Which occupied and virtual blocks of T1 and T2 matter: 8 electrons in 7 orbitals of the cation [CH2+]SC

The cation C₂H₅S⁺ (SMILES [CH2+]SC, with its heavy atoms numbered from the left). Bond lengths in Å: C1–S 1.61; S–C3 1.80. We keep 8 electrons in 7 localized RHF/cc-pVDZ orbitals, and freeze the other 24. Filled in the mean field: 1 = σ(C1–S), 2 = σ(S–C3), 3 = sp(S), 4 = π(C1–S). Empty: 5 = π*(C1–S), 6 = σ*(S–C3), 7 = σ*(C1–S).

H = Σ h_pq E_pq + ½ Σ (pq|rs)(E_pq E_rs − δ_qr E_ps), where E_pq = a_p†a_q + b_p†b_q, and a and b annihilate up and down electrons. Our bounds are for this finite model, defined by these rounded integrals, with h_pq = h_qp, (pq|rs) = (qp|rs) = (rs|pq) and all others zero. Repulsion integrals under 15 were replaced by their mean field. All energies are in millihartree.
h11 = −4181, h22 = −3754, h33 = −3724, h44 = −3426, h55 = −2957, h66 = −2825, h77 = −3074, h12 = −137, h13 = −194, h16 = −28, h17 = 210, h23 = −202, h26 = −438, h27 = 36, h36 = −94, h37 = 120, h45 = 251, h67 = −13
(11|11) = 702, (11|22) = 365, (11|33) = 378, (11|44) = 463, (11|55) = 465, (11|66) = 336, (11|77) = 566, (22|22) = 626, (22|33) = 378, (22|44) = 359, (22|55) = 300, (22|66) = 527, (22|77) = 361, (33|33) = 601, (33|44) = 395, (33|55) = 328, (33|66) = 364, (33|77) = 402, (44|44) = 424, (44|55) = 396, (44|66) = 328, (44|77) = 423, (55|55) = 475, (55|66) = 281, (55|77) = 441, (66|66) = 514, (66|77) = 334, (77|77) = 519
(13|13) = 15, (14|14) = 53, (15|15) = 22, (17|17) = 121, (23|23) = 21, (24|24) = 19, (26|26) = 123, (27|27) = 16, (34|34) = 47, (35|35) = 32, (36|36) = 36, (37|37) = 46, (45|45) = 108, (47|47) = 24, (57|57) = 30, (67|67) = 17
(11|12) = 20, (11|13) = 19, (11|17) = 49, (11|26) = 74, (11|27) = −28, (11|37) = −68, (11|45) = 39, (11|67) = −21, (22|16) = 29, (22|17) = −61, (22|23) = 36, (22|36) = 55, (22|37) = 15, (22|45) = −72, (33|16) = −15, (33|17) = −79, (33|26) = 90, (33|27) = 19, (33|36) = −15, (33|37) = 17, (33|45) = −101, (33|67) = 33, (44|13) = 16, (44|26) = 66, (44|37) = −33, (44|45) = −22, (55|17) = 68, (55|26) = 48, (55|37) = −35, (55|45) = 71, (66|16) = 21, (66|17) = −51, (66|23) = 17, (66|26) = −54, (66|36) = 37, (66|45) = −59, (77|17) = 39, (77|26) = 70, (77|37) = −39, (77|45) = 22
(13|17) = −17, (13|37) = −20, (14|34) = 22, (14|35) = −19, (14|57) = 33, (15|47) = 17, (15|57) = 16, (17|26) = −22, (17|45) = 86, (23|36) = 24, (23|37) = 17, (26|45) = −22, (27|67) = 15, (34|35) = −38, (34|47) = −16, (36|37) = 23, (37|45) = −16

We want the energy E of the lowest singlet to within 1, using only some blocks of the three-index conditions. A block takes each factor from one class of the mean field's orbitals: occupied (o), {1,2,3,4}; virtual (v), {5,6,7}. The variational 2-RDM (two-electron reduced density matrix) lower bound, or bootstrap, is a semidefinite program. Its unknowns are the one- and two-body moments (expectation values), and it minimizes ⟨H⟩ under conditions that the true state meets. The moments that it finds, the minimizer, need not be those of any state. They can be taken real, and averaged over spin rotations and the changes of orbitals' signs that leave H unchanged. We start with the sum rules ⟨N⟩ = 8, ⟨E_pq N⟩ = 8⟨E_pq⟩ and ⟨S²⟩ = 0, and with ⟨O†O⟩ ≥ 0 for every O that removes two electrons (the P condition), adds two (Q) or moves one (G). At each step we try further conditions, shortlist them, and from that list keep the cheapest that meets the target, or else the cheapest that gains at least half as much as the best. A new block can be a matrix of its own, or share one with other blocks, which adds the entries between them. If it joins the last matrix that we kept, we count only the rise in cost.

For orbital 1, say, α1 = a1†a1, β1 = b1†b1, α1′ = 1 − α1, n1 = E11, m1 = 2 − n1, S1 is its spin, and z1 and d1 project on zero and double occupation. A configuration lists the number of electrons in each orbital. The upper bound comes from a truncated configuration-interaction (CI) trial state, here multireference CISD (up to two electrons moved from 2222000 or 2220200), at −18833.04. Its main configurations, with their weights rounded down, are 2222000 94.3%, 2220200 2.4%, 1221101 1.0%, 2022020 0.66%, 2221100 0.54%, 0222002 0.30%. We build several such states with the help of full CI, which is affordable here, and pick one with a small error. Full CI also guides the search, by showing how much is left to gain. Numbers are computed in floating point unless they are called proved. Proved bounds are rounded outwards. Unproved energies and gains can be off by 1 in their last digit, as we round them so that they add up. Working uses the printed numbers, an expectation value given without working uses the unrounded moments, and a 0 may be a small number rounded.

Step 1. P, Q and G give −18838.22, which leaves a gap of 5.18. We show a few of the moments, rounded, in units of 10⁻⁴. We mostly pick ones that differ a lot from the trial state's, or that a test below depends on.
moment | meaning | trial state | minimizer
z2 | σ(S–C3) empty | 69 | 85
m2n6 | holes in σ(S–C3) times electrons in σ*(S–C3) | 289 | 352
m4n6 | holes in π(C1–S) times electrons in σ*(S–C3) | 16 | 257
n5n6 | electrons in π*(C1–S) times electrons in σ*(S–C3) | 16 | 276
n6n7 | electrons in σ*(S–C3) times electrons in σ*(C1–S) | 8 | 174
S2·S4 | spin correlation of σ(S–C3) and π(C1–S) | 0 | 21
E71E54 | electrons from σ(C1–S) to σ*(C1–S) and from π(C1–S) to π*(C1–S) | −1838 | −1999
Against the trial state, the minimizer changes the terms of H that move no electrons by +10.8. Among the others, it saves most on moving two electrons from σ(C1–S) and π(C1–S) to π*(C1–S) and σ*(C1–S) (−3.2), then an electron from π(C1–S) to π*(C1–S) (−1.8), then a pair from σ(C1–S) to σ*(C1–S) (−1.7).
With K = n5 + n6 + n7 electrons excited, ⟨K(K − 1)⟩/⟨K⟩ would be 1 for double excitations alone. It is 1.00 in the trial state and 1.74 in the minimizer, whose excitations come in larger bunches.

To find the numbered tests, we scan thousands of simple three-index inequalities at the minimizer, and pick a few that it breaks, favouring short ones with a large estimated gain.

Erdahl's T2 condition is ⟨O†O + OO†⟩ ≥ 0 for any sum O of products of a creator followed by two annihilators. The three-body terms cancel. T2′ extends T2 by letting each of its two squares add its own single annihilators, on any of the same orbitals, to O.
(1) This tests the spins and occupations of σ(S–C3) and π(C1–S) with the T2′ operators u = a2E24 and v = m2a4, writing (u,v) for ⟨u†v + vu†⟩.
(u,u) = ⟨m2 − z2 − 2 S2·S4⟩ = 186 − 85 − 2(21) = 59
(v,v) = ⟨m2 + 2 z2⟩ = 186 + 2(85) = 356
(u,v) = ⟨½ m2 + z2⟩ = ½(186) + 85 = 178
For O = 2u − v, (O,O) = 4(59) + 356 − 4(178) = −120, which is impossible. The trial state gives 39.

(2) This tests the amplitude for moving a pair from σ*(S–C3) to σ*(C1–S) with the T2′ operators u = a7†a2a6, v = b6†a2b7 and w = β3′a2.
(u,u) = ⟨α2α6α7′ + α2′α6′α7⟩ = ⟨½ n6 − ¼ m2n6 + ¼ m2n7 − ¼ n6n7 + ⅓ S2·S6 − ⅓ S2·S7 − ⅓ S6·S7⟩ = ½(202) − ¼(352) + ¼(106) − ¼(174) + ⅓(−4) − ⅓(4) − ⅓(14) ≈ −11.3, which is already impossible
(v,v) = ⟨α2β6′β7 + α2′β6β7′⟩ = ⟨½ n7 + ¼ m2n6 − ¼ m2n7 − ¼ n6n7 + ⅓ S2·S6 − ⅓ S2·S7 − ⅓ S6·S7⟩ = ½(248) + ¼(352) − ¼(106) − ¼(174) + ⅓(−4) − ⅓(4) − ⅓(14) ≈ 135
(w,w) = ⟨α2β3′ + α2′β3′⟩ = ⟨½ m3⟩ = ½(114) = 57
(u,v) = ⟨a7†b7†b6a6⟩ = ⟨½ E76²⟩ = ½(55) = 27.5
(u,w) = ⟨−a7†a6β3′⟩ = ⟨−⅓ E76m3 + ⅙ E73E36⟩ = −⅓(64) + ⅙(28) ≈ −16.7
(v,w) = ⟨−b7†b6β3′⟩ = ⟨−⅙ E76m3 − ⅙ E73E36⟩ = −⅙(64) − ⅙(28) ≈ −15.3
For O = 6u − v + w, (O,O) = 36(−11.3) + 135 + 57 − 12(27.5) + 12(−16.7) − 2(−15.3) ≈ −715, which is impossible. The trial state gives 331.

T1 is like T2, but for products of three annihilators.
A condition's cost is its number of Lagrange multipliers: one for an equation or inequality, and r(r + 1)/2 for each spin block with r rows, which makes 3724 for P, Q and G. Its least eigenvalue is that of its matrix at the current minimizer, in the moments' units, with a row for each distinct product of operators. Its gain is the rise in the bound when we add it and solve again.
condition | cost | least eigenvalue | gain
T1 on ooo | 220 | 9492 | 0.00
T1 on oov | 1347 | −32 | 0.83
T1 on ovv | 744 | −18 | 0.25
T1 on vvv | 37 | 9450 | 0.00
T2 on o†oo | 2380 | −26 | 0.12
T2 on o†ov | 5832 | −28 | 0.62
T2 on o†vv | 744 | 9455 | 0.00
T2 on v†oo | 1347 | 9460 | 0.00
T2 on v†ov | 3294 | −30 | 0.82
T2 on v†vv | 423 | −13 | 0.02
We keep T1 on oov, and the gap falls to 4.35.

Step 2.
moment | meaning | trial state | minimizer
m1n5 | holes in σ(C1–S) times electrons in π*(C1–S) | 129 | 193
m4n6 | holes in π(C1–S) times electrons in σ*(S–C3) | 16 | 183
n5n6 | electrons in π*(C1–S) times electrons in σ*(S–C3) | 16 | 214
n6n7 | electrons in σ*(S–C3) times electrons in σ*(C1–S) | 8 | 134
E71E54 | electrons from σ(C1–S) to σ*(C1–S) and from π(C1–S) to π*(C1–S) | −1838 | −2000
⟨K(K − 1)⟩/⟨K⟩ is 1.57, against 1.00 in the trial state.

(3) This tests the amplitude for moving an electron from σ*(S–C3) to σ*(C1–S) with the T2′ operators u = E76a2, v = m3a2 and w = E67a2.
(u,u) = ⟨n6 − ½ m2n6 + ½ m2n7 − ½ n6n7 − 2 S6·S7⟩ = 202 − ½(336) + ½(94) − ½(134) − 2(13) = −12, which is already impossible
(v,v) = ⟨m3 + 2 z3⟩ = 99 + 2(39) = 177
(w,w) = ⟨n7 + ½ m2n6 − ½ m2n7 − ½ n6n7 − 2 S6·S7⟩ = 248 + ½(336) − ½(94) − ½(134) − 2(13) = 276
(u,v) = ⟨E76m3⟩ = 45
(u,w) = ⟨E76²⟩ = 42
(v,w) = ⟨E76m3⟩ = 45
For O = 9u − 2v − w, (O,O) = 81(−12) + 4(177) + 276 − 36(45) − 18(42) + 4(45) = −2184, which is impossible. The trial state gives 1712.

(4) This tests the amplitude for moving an electron from σ(C1–S) to sp(S) with the T1 operators u = a1b5a7, v = b1a5a7 and w = a3b5a7.
(u,u) = ⟨α1β5α7 + α1′β5′α7′⟩ = ⟨½ m1 − ¼ m1n5 − ¼ m1n7 + ¼ n5n7 − ⅓ S1·S5 + ⅓ S1·S7 − ⅓ S5·S7⟩ = 11
(v,v) = ⟨β1α5α7 + β1′α5′α7′⟩ = ⟨½ m1 − ¼ m1n5 − ¼ m1n7 + ¼ n5n7 − ⅓ S1·S5 − ⅓ S1·S7 + ⅓ S5·S7⟩ = 26
(w,w) = ⟨α3β5α7 + α3′β5′α7′⟩ = ⟨½ m3 − ¼ m3n5 − ¼ m3n7 + ¼ n5n7 − ⅓ S3·S5 + ⅓ S3·S7 − ⅓ S5·S7⟩ = 52
(u,v) = ⟨−a1†b5†b1a5⟩ = ⟨⅔ S1·S5⟩ = 23
(u,w) = ⟨−a3†a1 + a3†a1β5 + a3†a1α7⟩ = ⟨−½ E31 + ⅓ E31n5 + ⅙ E31n7 + ⅙ E51E35 − ⅙ E71E37⟩ = 17
(v,w) = ⟨−a3†b5†b1a5⟩ = ⟨−⅙ E31n5 − ⅓ E51E35⟩ = −10
For O = 3u − 2v − w, (O,O) = 9(11) + 4(26) + 52 − 12(23) − 6(17) + 4(−10) = −163, which is impossible. The trial state gives 33.

From here on we list a block on its own only if its least eigenvalue is negative, and among the six lowest for single blocks. We try only a few shared matrices: up to five that add a block to the last matrix that we kept and, from step 3, up to two that pair new blocks of the other type, T1 or T2. Where there are more to choose from, we compare their least eigenvalues, and favour low ones. We solve with 12 conditions, and list 8.
condition | cost | least eigenvalue | gain
T1 on ovv | 744 | −14 | 0.16
T2 on o†oo | 2380 | −2.9 | 0.01
T2 on o†ov | 5832 | −14 | 0.27
T2 on v†ov | 3294 | −13 | 0.23
T2 on v†vv | 423 | −6.8 | 0.01
T1 on oov and ooo in one matrix | 1252 | −7.4 | 0.19
T1 on oov and ovv in one matrix | 2688 | −29 | 0.97
T1 on oov and vvv in one matrix | 439 | −8.4 | 0.24
We keep T1 on oov and ovv in one matrix, and the gap falls to 3.38.

Step 3. The unit is now 10⁻⁵.
moment | meaning | trial state | minimizer
z4 | π(C1–S) empty | 2571 | 2728
m4n6 | holes in π(C1–S) times electrons in σ*(S–C3) | 157 | 1815
n5n6 | electrons in π*(C1–S) times electrons in σ*(S–C3) | 155 | 1940
S4·S5 | spin correlation of π(C1–S) and π*(C1–S) | −1171 | −1283
E71E54 | electrons from σ(C1–S) to σ*(C1–S) and from π(C1–S) to π*(C1–S) | −18384 | −19299
⟨K(K − 1)⟩/⟨K⟩ is 1.45, against 1.00 in the trial state.

(5) This tests the amplitude for moving an electron from π(C1–S) to π*(C1–S) with the T2 operators u = b4†a4a5, v = b1†a1a5 and w = b5†a4a5.
(u,u) = ⟨α4β4′α5 + α4′β4α5′⟩ = ⟨½ m4 − z4 + ⅔ S4·S5⟩ = ½(7415) − 2728 + ⅔(−1283) ≈ 124
(v,v) = ⟨α1β1′α5 + α1′β1α5′⟩ = ⟨½ m1 − z1 + ⅔ S1·S5⟩ = ½(2064) − 427 + ⅔(271) ≈ 786
(w,w) = ⟨α4α5β5′ + α4′α5′β5⟩ = ⟨½ n5 − d5 + ⅔ S4·S5⟩ = ½(7774) − 2813 + ⅔(−1283) ≈ 219
(u,v) = ⟨−a1†b4†b1a4⟩ = ⟨⅔ S1·S4⟩ = ⅔(−495) = −330
(u,w) = ⟨b5†b4α4′ − b5†b4α5⟩ = ⟨−½ E54n5 + ½ E54m4⟩ = −½(−2188) + ½(−2115) = 36.5
(v,w) = ⟨−a1†b5†b1a4⟩ = ⟨⅙ E54m1 − ⅓ E51E14⟩ = ⅙(34) − ⅓(−56) ≈ 24.3
For O = 5u + 2v − w, (O,O) = 25(124) + 4(786) + 219 + 20(−330) − 10(36.5) − 4(24.3) ≈ −599, which is impossible. The trial state gives 207.

We solve with 12 conditions, and list 7.
condition | cost | least eigenvalue | gain
T2 on o†oo | 2380 | −19 | 0.01
T2 on o†ov | 5832 | −50 | 0.15
T2 on v†ov | 3294 | −34 | 0.03
T1 on oov, ovv and ooo in one matrix | 2020 | −167 | 0.76
T1 on oov, ovv and vvv in one matrix | 739 | −67 | 0.25
T2 on o†ov and v†oo in one matrix | 12651 | −98 | 0.56
T2 on o†vv and v†ov in one matrix | 7062 | −86 | 0.16
The last addition has cut the gain of T2 on v†ov from 0.23 to 0.03. We keep T1 on oov, ovv and ooo in one matrix, and the gap falls to 2.62.

Step 4. The unit is now 10⁻⁴.
moment | meaning | trial state | minimizer
z4 | π(C1–S) empty | 257 | 271
m2n5 | holes in σ(S–C3) times electrons in π*(C1–S) | 15 | 115
m4n6 | holes in π(C1–S) times electrons in σ*(S–C3) | 16 | 130
E54n5 | an electron from π(C1–S) to π*(C1–S), times electrons in π*(C1–S) | −189 | −215
E71E54 | electrons from σ(C1–S) to σ*(C1–S) and from π(C1–S) to π*(C1–S) | −1838 | −1929
Against the trial state, the minimizer changes the terms of H that move no electrons by +6.60. Among the others, it saves most on moving two electrons from σ(C1–S) and π(C1–S) to π*(C1–S) and σ*(C1–S) (−1.63), then a pair from σ(S–C3) to σ*(S–C3) (−1.16), then a pair from σ(C1–S) to σ*(C1–S) (−1.11).
⟨K(K − 1)⟩/⟨K⟩ is 1.34, against 1.00 in the trial state.

(6) This tests the amplitude for moving an electron from π(C1–S) to π*(C1–S) with the T2 operators u = b4†a4a5, v = b7†a5a7 and w = b5†a4a5.
(u,u) = ⟨α4β4′α5 + α4′β4α5′⟩ = ⟨½ m4 − z4 + ⅔ S4·S5⟩ = ½(729) − 271 + ⅔(−127) ≈ 8.8
(v,v) = ⟨α5α7β7′ + α5′α7′β7⟩ = ⟨½ n7 − d7 + ⅔ S5·S7⟩ = ½(242) − 53 + ⅔(−48) = 36
(w,w) = ⟨α4α5β5′ + α4′α5′β5⟩ = ⟨½ n5 − d5 + ⅔ S4·S5⟩ = ½(755) − 277 + ⅔(−127) ≈ 15.8
(u,v) = ⟨a4†b7†b4a7⟩ = ⟨−⅔ S4·S7⟩ = −⅔(32) ≈ −21.3
(u,w) = ⟨b5†b4α4′ − b5†b4α5⟩ = ⟨−½ E54n5 + ½ E54m4⟩ = −½(−215) + ½(−208) = 3.5
(v,w) = ⟨a7†b5†b7a4⟩ = ⟨⅙ E54n7 + ⅓ E74E57⟩ = ⅙(−9) + ⅓(22) ≈ 5.8
For O = 3u + 2v − w, (O,O) = 9(8.8) + 4(36) + 15.8 + 12(−21.3) − 6(3.5) − 4(5.8) ≈ −61, which is impossible. The trial state gives 26.2.

We solve with 10 conditions, and list 6.
condition | cost | least eigenvalue | gain
T2 on o†oo | 2380 | −2.0 | 0.01
T2 on o†ov | 5832 | −3.8 | 0.08
T2 on v†ov | 3294 | −4.5 | 0.07
T1 on oov, ovv, ooo and vvv in one matrix | 903 | −6.4 | 0.21
T2 on o†vv and v†ov in one matrix | 7062 | −7.4 | 0.17
T2 on o†ov and o†vv in one matrix | 10608 | −6.5 | 0.12
The last addition has raised the gain of T2 on v†ov from 0.03 to 0.07. We keep T1 on oov, ovv, ooo and vvv in one matrix, and the gap falls to 2.41.

Step 5. The unit is now 10⁻⁵.
moment | meaning | trial state | minimizer
d6 | σ*(S–C3) doubly occupied | 759 | 865
m2n5 | holes in σ(S–C3) times electrons in π*(C1–S) | 152 | 1076
m4n6 | holes in π(C1–S) times electrons in σ*(S–C3) | 157 | 1200
n6n7 | electrons in σ*(S–C3) times electrons in σ*(C1–S) | 77 | 907
E71E54 | electrons from σ(C1–S) to σ*(C1–S) and from π(C1–S) to π*(C1–S) | −18384 | −19211
⟨K(K − 1)⟩/⟨K⟩ is 1.31, against 1.00 in the trial state.

(7) This tests the amplitude for moving an electron from σ*(S–C3) to σ*(C1–S) with the T2 operators u = b6†a2a6, v = b7†a2a6 and w = b6†a2a7.
(u,u) = ⟨α2α6β6′ + α2′α6′β6⟩ = ⟨½ n6 − d6 + ⅔ S2·S6⟩ = 12
(v,v) = ⟨α2α6β7′ + α2′α6′β7⟩ = ⟨½ n6 − ¼ m2n6 + ¼ m2n7 − ¼ n6n7 + ⅓ S2·S6 + ⅓ S2·S7 + ⅓ S6·S7⟩ = 73
(w,w) = ⟨α2β6′α7 + α2′β6α7′⟩ = ⟨½ n7 + ¼ m2n6 − ¼ m2n7 − ¼ n6n7 + ⅓ S2·S6 + ⅓ S2·S7 + ⅓ S6·S7⟩ = 1546
(u,v) = ⟨b7†b6α2′ − b7†b6α6⟩ = ⟨−½ n6E76 + ⅓ E76m2 − ⅙ E72E26⟩ = −49
(u,w) = ⟨a7†a6 − a7†a6α2′ − a7†a6β6⟩ = ⟨½ E76 − ½ n6E76 − ⅙ E76m2 − ⅙ E72E26⟩ = 9
(v,w) = ⟨−a7†b7†b6a6⟩ = ⟨−½ E76²⟩ = −149
For O = 15u + 9v + w, (O,O) = 225(12) + 81(73) + 1546 + 270(−49) + 30(9) + 18(−149) = −5483, which is impossible. The trial state gives 2655.

We solve with 8 conditions, and list 5.
condition | cost | least eigenvalue | gain
T2 on o†oo | 2380 | −31 | 0.01
T2 on o†ov | 5832 | −36 | 0.06
T2 on v†ov | 3294 | −37 | 0.05
T2 on o†vv and v†ov in one matrix | 7062 | −66 | 0.15
T2 on o†oo and v†ov in one matrix | 11146 | −51 | 0.16
We keep T2 on o†vv and v†ov in one matrix, and the gap falls to 2.26.

Step 6. The unit is now 10⁻⁴.
moment | meaning | trial state | minimizer
m2m4 | holes in σ(S–C3) times holes in π(C1–S) | 15 | 92
m2n5 | holes in σ(S–C3) times electrons in π*(C1–S) | 15 | 90
m4n6 | holes in π(C1–S) times electrons in σ*(S–C3) | 16 | 100
E71² | a pair from σ(C1–S) to σ*(C1–S) | −1128 | −1214
E71E54 | electrons from σ(C1–S) to σ*(C1–S) and from π(C1–S) to π*(C1–S) | −1838 | −1924
⟨K(K − 1)⟩/⟨K⟩ is 1.24, against 1.00 in the trial state.

We solve with 8 conditions, and list 6.
condition | cost | least eigenvalue | gain
T2 on o†oo | 2380 | −1.5 | 0.01
T2 on o†ov | 5832 | −1.7 | 0.03
T2 on o†vv, v†ov and o†oo in one matrix | 10444 | −4.3 | 0.31
T2 on o†vv, v†ov and o†ov in one matrix | 18504 | −6.0 | 0.23
T2 on o†vv, v†ov and v†oo in one matrix | 7395 | −0.83 | 0.04
T2 on o†vv, v†ov and v†vv in one matrix | 3771 | −1.0 | 0.03
We keep T2 on o†vv, v†ov and o†oo in one matrix, and the gap falls to 1.95.

Step 7.
moment | meaning | trial state | minimizer
n5 | electrons in π*(C1–S) | 700 | 744
m2n5 | holes in σ(S–C3) times electrons in π*(C1–S) | 15 | 55
m4n6 | holes in π(C1–S) times electrons in σ*(S–C3) | 16 | 55
E62² | a pair from σ(S–C3) to σ*(S–C3) | −1628 | −1708
E71E54 | electrons from σ(C1–S) to σ*(C1–S) and from π(C1–S) to π*(C1–S) | −1838 | −1934
Against the trial state, the minimizer changes the terms of H that move no electrons by +5.43. Among the others, it saves most on moving two electrons from σ(C1–S) and π(C1–S) to π*(C1–S) and σ*(C1–S) (−1.63), then a pair from σ(S–C3) to σ*(S–C3) (−0.98), then a pair from σ(C1–S) to σ*(C1–S) (−0.85).

We solve with 6 conditions, and list 3.
condition | cost | least eigenvalue | gain
T2 on o†vv, v†ov, o†oo and o†ov in one matrix | 25800 | −7.8 | 0.46
T2 on o†vv, v†ov, o†oo and v†oo in one matrix | 10899 | −0.78 | 0.03
T2 on o†vv, v†ov, o†oo and v†vv in one matrix | 5715 | −1.5 | 0.10
We keep T2 on o†vv, v†ov, o†oo and o†ov in one matrix, and the gap falls to 1.49.

We stop here, at our limit of seven steps.

These seven additions cost 50264, and fall short of the target. Leaving out each matrix in turn would lose 0.16 and 0.92. For comparison, P, Q and G would leave 2.41 with all of T1 at a cost of 6958, or 0.80 with all of T2′ at a cost of 74781.

For the conditions that we kept, the Lagrange multipliers write H as a constant plus terms with nonnegative expectation values (a sum-of-squares certificate, too long to print). Rounding them and the trial state, checking in exact arithmetic and rounding the result outwards proves −18834.53 ≤ E ≤ −18833.03.
Evaluating the certificate in the trial state shows where the remaining gap is, rounded so as to add up: 0.02 in P, 0.09 in Q, 0.71 in G, 0.19 in T1 on oov, ovv, ooo and vvv in one matrix and 0.48 in T2 on o†vv, v†ov, o†oo and o†ov in one matrix. Full CI gives −18833.72, so 0.68 of the gap is the trial state's own error.